The 0–0 Franck–Condon factor for ⁷Li³²S⁻ → ⁷Li³²S

In the photodetachment of ⁷Li³²S⁻, each electronic state has a vibrational Hamiltonian H = −B d²/dρ² + V on ρ = r/rₑ > 0, where r is the bond length and z = 1 − 1/ρ. In cm⁻¹, for the reduced mass 5.7535 u, without rotation or electron spin:

⁷Li³²S⁻ (¹Σ⁺): rₑ = 2.084 Å, B = 0.6746, V = 146200z² − 109000z³ − 221000z⁴ − 148000z⁵ + 1900000z⁶, fitted to CCSD(T)/def2-TZVPPD energies from 1.74 to 2.64 Å.
⁷Li³²S (²Π): rₑ = 2.159 Å, B = 0.6286, V = 136000z² − 85000z³ − 86000z⁴ − 49000z⁵ + 910000z⁶, fitted to CCSD(T)/def2-TZVPP energies from 1.81 to 2.76 Å.

Outside those ranges each V is only made to keep a single well. These rounded numbers define the problem. Use energy bounds to enclose q, the squared overlap in r of the two exact ground states. All claims are about this model, not about experiment.

Bounds, including any figure marked "at least", are rounded outwards (lower ones down, upper ones up), with Eckart's ε − L and α rounded up, and β − L down. Percentages, ratios and ⟨V⟩ (as ε less the kinetic energy) come from the printed numbers, but ε − L for several functions does not.

If a trial state has energy ε, and L ≤ E₀ and ε < β ≤ E₁, then Eckart's inequality limits its angle α from the ground state: sin²α ≤ (ε − L)/(β − L), in radians. A better L is Temple's, ε − σ²/(β − ε), where σ² is the energy variance. Kratzer's potential D(z − η)² supplies a first L, and β, through its levels D(1 − η)²(1 − g/n²), with g = D/B and n = v + ½ + √(g + ¼).

For ⁷Li³²S⁻, V ≥ 103120z² (g = 152860) gives L = 263.4, and V ≥ 103000z² gives β = 786.4. The state ρ^463.56 exp(−462ρ) has kinetic energy 0.6746·462²/926.12 = 155.476 and ⟨V⟩ ≈ 157.039, so ε ≤ 312.515. Then sin²α ≤ 49.2/523.0, and α ≤ 0.312. Its energy variance is 90.86, so Temple's bound is L = 312.322, which gives sin²α ≤ 0.193/474.0 and α ≤ 0.0202. On a grid, uncertified, α = 0.0052.

For ⁷Li³²S, V ≥ 107370(z − 0.00021)² − 0.03 (g = 170810) gives L = 259.3, and V ≥ 107000z² gives β = 773.9. The state ρ^464.47 exp(−463ρ) has kinetic energy 0.6286·463²/927.94 = 145.217 and ⟨V⟩ ≈ 146.239, so ε ≤ 291.456. Then sin²α ≤ 32.2/514.6, and α ≤ 0.253. Its energy variance is 54.71, so Temple's bound is L = 291.342, which gives sin²α ≤ 0.114/482.5 and α ≤ 0.0154. On a grid, uncertified, α = 0.0043.

In r the trial states decay as exp(−221.68906r) and exp(−214.45113r), and peak at 2.0910 and 2.1659 Å. With I(n, k) = Γ(n)/kⁿ their overlap is

I(929.03, 436.14019)/√(I(928.12, 443.37812)·I(929.94, 428.90226)) ≈ 0.86632 ≈ cos 0.52300.

Angles between states obey the triangle inequality, so with Temple's bounds the exact states are 0.52300 ± 0.0356 apart, and 0.719 ≤ q ≤ 0.781. The table's later rows mix in neighbouring powers of ρ, equally on both sides, and θ is the angle between the two trial states.

functions | L from | ε − L of ⁷Li³²S⁻ | α of ⁷Li³²S⁻ | ε − L of ⁷Li³²S | α of ⁷Li³²S | θ | q | width/0.751036 | time
1 | Kratzer | 49.2 | 0.312 | 32.2 | 0.253 | 0.5230 | [0.21, 1.00] | 105% | –
1 | Temple | 0.193 | 0.0202 | 0.114 | 0.0154 | 0.52300 | [0.719, 0.781] | 8.3% | 5 ms
3 | Temple | 0.191 | 0.0201 | 0.113 | 0.0154 | 0.52307 | [0.719, 0.781] | 8.3% | 9 ms
5 | Temple | 7.20×10⁻⁵ | 0.000390 | 2.32×10⁻⁵ | 0.000220 | 0.5224128 | [0.7504, 0.7516] | 0.16% | 10 ms
7 | Temple | 1.19×10⁻⁵ | 0.000159 | 1.59×10⁻⁶ | 5.75×10⁻⁵ | 0.5224108 | [0.75084, 0.75122] | 0.051% | 20 ms
9 | Temple | 1.75×10⁻⁸ | 6.08×10⁻⁶ | 2.50×10⁻⁹ | 2.28×10⁻⁶ | 0.522410693 | [0.751020, 0.751036] | 0.0021% | 30 ms

Three functions gain almost nothing over one. From 1 to 9 functions the sum of Temple's two gaps shrinks 1.5×10⁷-fold, but that of the angles, which go as their square roots, only 4300-fold. In the last row ⁷Li³²S⁻ contributes 73% of the total. Harmonic states exp(−a(r − rₑ)²/2), with a₁ = 107.190 and a₂ = 99.7877 Å⁻² and centres 0.075 Å apart, would give q = [2√(a₁a₂)/(a₁ + a₂)]·exp(−0.075²a₁a₂/(a₁ + a₂)) ≈ 0.74727, too low by at least 0.0037. Since q > ½, no other level of ⁷Li³²S can take a larger share than v = 0. The nine functions put the zero-point energies in [312.46541, 312.46542] and [291.42467, 291.42468], so it changes by an amount in [−21.04075, −21.04073] cm⁻¹.

Gaps and ratios use the printed bounds unless stated. Intermediate decimals and uncertified values are each rounded from full precision.